Ground-state phase diagram of the hard-core lattice gas on the chain

The infinite chain has a site at every integer x, and R is the distance between two sites. Each site has an occupation n = 0 or 1, and H = Σ V nᵢnⱼ − Σ μ nᵢ, counting each pair once, with couplings labelled by symmetry class. No two particles may form a pair of class 1, 2 or 3.

class | R² | example | pairs per site
1 | 1 | 0 to 1 | 1
2 | 4 | 0 to 2 | 1
3 | 9 | 0 to 3 | 1
4 | 16 | −3 to 1 | 1
5 | 25 | −4 to 1 | 1
6 | 36 | −4 to 2 | 1

Bound the ground-state energy per site, E₀, for all real V₄, V₅, V₆ and μ.

With spatial averages θ = ⟨n⟩ and P = ⟨nᵢnⱼ⟩, the energy per site is E = −μθ + V₄P₄ + V₅P₅ + V₆P₆. An inequality that holds in every state of a small cluster can be averaged over all the cluster's symmetry images. That makes it a linear constraint on these moments in any configuration, periodic or not. Below, a, b, c, … are the values on a cluster's sites, in order, and brackets give the classes of their pairs.

On the straight row a at −4, b at 0, c at 1, d at 2 [bc, bd, cd excluded; ab in class 4; ac in 5; ad in 6], the integer N = b+c+d−a has ⟨N⟩ = 2θ and ⟨N²⟩ = 4θ − 2P₄ − 2P₅ − 2P₆, so N(N−1) ≥ 0 gives L₁ = θ − P₄ − P₅ − P₆ ≥ 0.
On the straight row a at −2, b at −1, c at 0, d at 1, e at 2, f at 3, g at 4 [ab, ac, ad, bc, bd, be, cd, ce, cf, de, df, dg, ef, eg, fg excluded; ae, bf, cg in 4; af, bg in 5; ag in 6], N = a+b+c+d+e+f+g has ⟨N⟩ = 7θ and ⟨N²⟩ = 7θ + 6P₄ + 4P₅ + 2P₆, so (N−1)(N−2) ≥ 0 gives L₂ = 1 − 7θ + 3P₄ + 2P₅ + P₆ ≥ 0.

These, with the obvious P₄ ≥ 0, P₅ ≥ 0 and P₆ ≥ 0, enclose a polytope with 5 vertices. As E is linear, its least value at a vertex bounds E₀ from below.

vertex | k with Lₖ = 0 | θ | P₄ | P₅ | P₆ | E
I | 1 | 0 | 0 | 0 | 0 | 0
II | 1, 2 | 1/4 | 1/4 | 0 | 0 | (V₄ − μ)/4
III | 1, 2 | 1/5 | 0 | 1/5 | 0 | (V₅ − μ)/5
IV | 1, 2 | 1/6 | 0 | 0 | 1/6 | (V₆ − μ)/6
V | 2 | 1/7 | 0 | 0 | 0 | −μ/7

Periodic structures realize these:
I: the empty lattice.
II: particles only where x ≡ 0 mod 4 (4-site cell).
III: particles only where x ≡ 0 mod 5 (5-site cell).
IV: particles only where x ≡ 0 mod 6 (6-site cell).
V: particles only where x ≡ 0 mod 7 (7-site cell).

As all 5 are realized, the bound is always exact. A realized vertex is a ground state wherever no adjacent vertex (in brackets) is lower, for example:
III: μ ≥ V₅ (I), 5V₄ ≥ 4V₅ + μ (II), 5V₆ + μ ≥ 6V₅ (IV), 2μ ≥ 7V₅ (V).
IV: μ ≥ V₆ (I), 3V₄ ≥ 2V₆ + μ (II), 6V₅ ≥ 5V₆ + μ (III), μ ≥ 7V₆ (V).
V: μ ≥ 0 (I), 7V₄ ≥ 3μ (II), 7V₅ ≥ 2μ (III), 7V₆ ≥ μ (IV).

The last table starts from the box in which each moment has its own range, and admits the Lₖ by cluster size. It counts the region's vertices and those that a structure realizes. The searches whose results were kept took under 0.01 s, with candidate clusters and inequalities already listed.

inequalities | vertices | realized | relative volume
none | 16 | 1 | 20200
up to 4 sites | 5 | 1 | 840
up to 7 sites | 5 | 5 | 1.00